Valence bonds for a Heisenberg magnet on a hexagon

Site i has spin sᵢ and spin vector Sᵢ (ħ = 1). Enclose the lowest level E₀ of total spin 0, for
  (a) H = S₁·S₂ + S₁·S₆ + S₂·S₃ + S₃·S₄ + S₄·S₅ + S₅·S₆, with all spins 1/2
  (b) H = S₁·S₂ + S₁·S₆ + 2S₂·S₃ + S₃·S₄ + S₄·S₅ + 2S₅·S₆, with all spins 1/2
  (c) H = S₁·S₂ + 2S₁·S₆ + 2S₂·S₃ + S₃·S₄ + 2S₄·S₅ + S₅·S₆, with all spins 1/2
  (d) H = 2S₁·S₂ + 2S₁·S₆ + 2S₂·S₃ + 3S₃·S₄ + 3S₄·S₅ + 2S₅·S₆, with all spins 1/2

Bounds, including those on percentages, are rounded outwards (lower ones down, upper ones up). Percentages come from the rounded numbers as printed.

(a) Let (i j) be the singlet ↑ᵢ↓ⱼ − ↓ᵢ↑ⱼ. A basis is a = (1 2)(3 4)(5 6), b = (1 6)(2 3)(4 5), c = (1 2)(3 6)(4 5), d = (1 4)(2 3)(5 6), e = (1 6)(2 5)(3 4). The operator Tᵢⱼ = ½ − 2Sᵢ·Sⱼ is 1 minus the swap, and crossed bonds reduce by (1 3)(2 4) = (1 2)(3 4) + (1 4)(2 3). It turns a, b, c, d, e into
  T₁₂: 2a, −c, 2c, −a, −a
  T₁₆: −e, 2b, −b, −b, 2e
  T₂₃: −d, 2b, −b, 2d, −b
  T₃₄: 2a, −e, −a, −a, 2e
  T₄₅: −c, 2b, 2c, −b, −b
  T₅₆: 2a, −d, −a, 2d, −a
Here H = 3/2 + K/2 with K = −T₁₂ − T₁₆ − T₂₃ − T₃₄ − T₄₅ − T₅₆, and
  Ka = −6a + c + d + e
  Kb = −6b + c + d + e
  Kc = 2a + 2b − 4c
  Kd = 2a + 2b − 4d
  Ke = 2a + 2b − 4e

The characteristic polynomial is x⁵ + 24x⁴ + 216x³ + 904x² + 1728x + 1152 = (x + 4)²(x + 6)(x² + 10x + 12). The lowest root is −5 − √13 ≈ −8.6056. Hence E₀ = −1 − √13/2 ≈ −2.8028. The best single pairing, (1 6)(2 3)(4 5), has −9/4, so resonance supplies about 20% of E₀.

(b) Here H = 2 + K/2 with K = −T₁₂ − T₁₆ − 2T₂₃ − T₃₄ − T₄₅ − 2T₅₆, and
  Ka = −8a + c + 2d + e
  Kb = −8b + c + 2d + e
  Kc = 3a + 3b − 4c
  Kd = 2a + 2b − 8d
  Ke = 3a + 3b − 4e

The characteristic polynomial is x⁵ + 32x⁴ + 380x³ + 2064x² + 4992x + 4096 = (x + 4)(x + 8)(x³ + 20x² + 108x + 128). At x = −11.72 − u, x³ + 20x² + 108x + 128 is −(u³ + 15.16u² + 51.2752u + 0.432…), which has no zero for u ≥ 0, and at x = −11.71 it has the other sign, about 0.079. The factor x + 8 vanishes at −8 and x + 4 vanishes at −4. So the lowest root lies between −11.72 and −11.71. Hence −3.86 ≤ E₀ ≤ −3.855. The best single pairing, (1 4)(2 3)(5 6), has −3, so resonance supplies between 22% and 23% of E₀.

(c) Here H = 9/4 + K/2 with K = −T₁₂ − 2T₁₆ − 2T₂₃ − T₃₄ − 2T₄₅ − T₅₆, and
  Ka = −6a + 2c + 2d + 2e
  Kb = −12b + c + d + e
  Kc = 2a + 4b − 6c
  Kd = 2a + 4b − 6d
  Ke = 2a + 4b − 6e

The characteristic polynomial is x⁵ + 36x⁴ + 480x³ + 2952x² + 8208x + 7776 = (x + 6)²(x³ + 24x² + 156x + 216). At x = −13.89 − u, x³ + 24x² + 156x + 216 is −(u³ + 17.67u² + 68.0763u + 0.296…), and at x = −13.88 it is about 0.38. The factor x + 6 vanishes at −6. So the lowest root lies between −13.89 and −13.88. Hence −4.695 ≤ E₀ ≤ −4.69. The best single pairing, (1 6)(2 3)(4 5), has −9/2, so resonance supplies between 4.0% and 4.2% of E₀.

(d) Here H = 7/2 + K/2 with K = −2T₁₂ − 2T₁₆ − 2T₂₃ − 3T₃₄ − 3T₄₅ − 2T₅₆, and
  Ka = −14a + 3c + 2d + 2e
  Kb = −14b + 2c + 2d + 3e
  Kc = 5a + 4b − 10c
  Kd = 5a + 5b − 8d
  Ke = 4a + 5b − 10e

The characteristic polynomial is x⁵ + 56x⁴ + 1174x³ + 11416x² + 50553x + 77840 = (x² + 24x + 139)(x³ + 32x² + 267x + 560). At x = −20.11 − u, x³ + 32x² + 267x + 560 is −(u³ + 28.33u² + 193.1963u + 0.910…), and at x = −20.1 it is 1.019. The factor x² + 24x + 139 first vanishes at −12 − √5 ≈ −14.24. So the lowest root lies between −20.11 and −20.1. Hence −6.555 ≤ E₀ ≤ −6.55. The best single pairing, (1 2)(3 4)(5 6), has −21/4, so resonance supplies between 19% and 20% of E₀.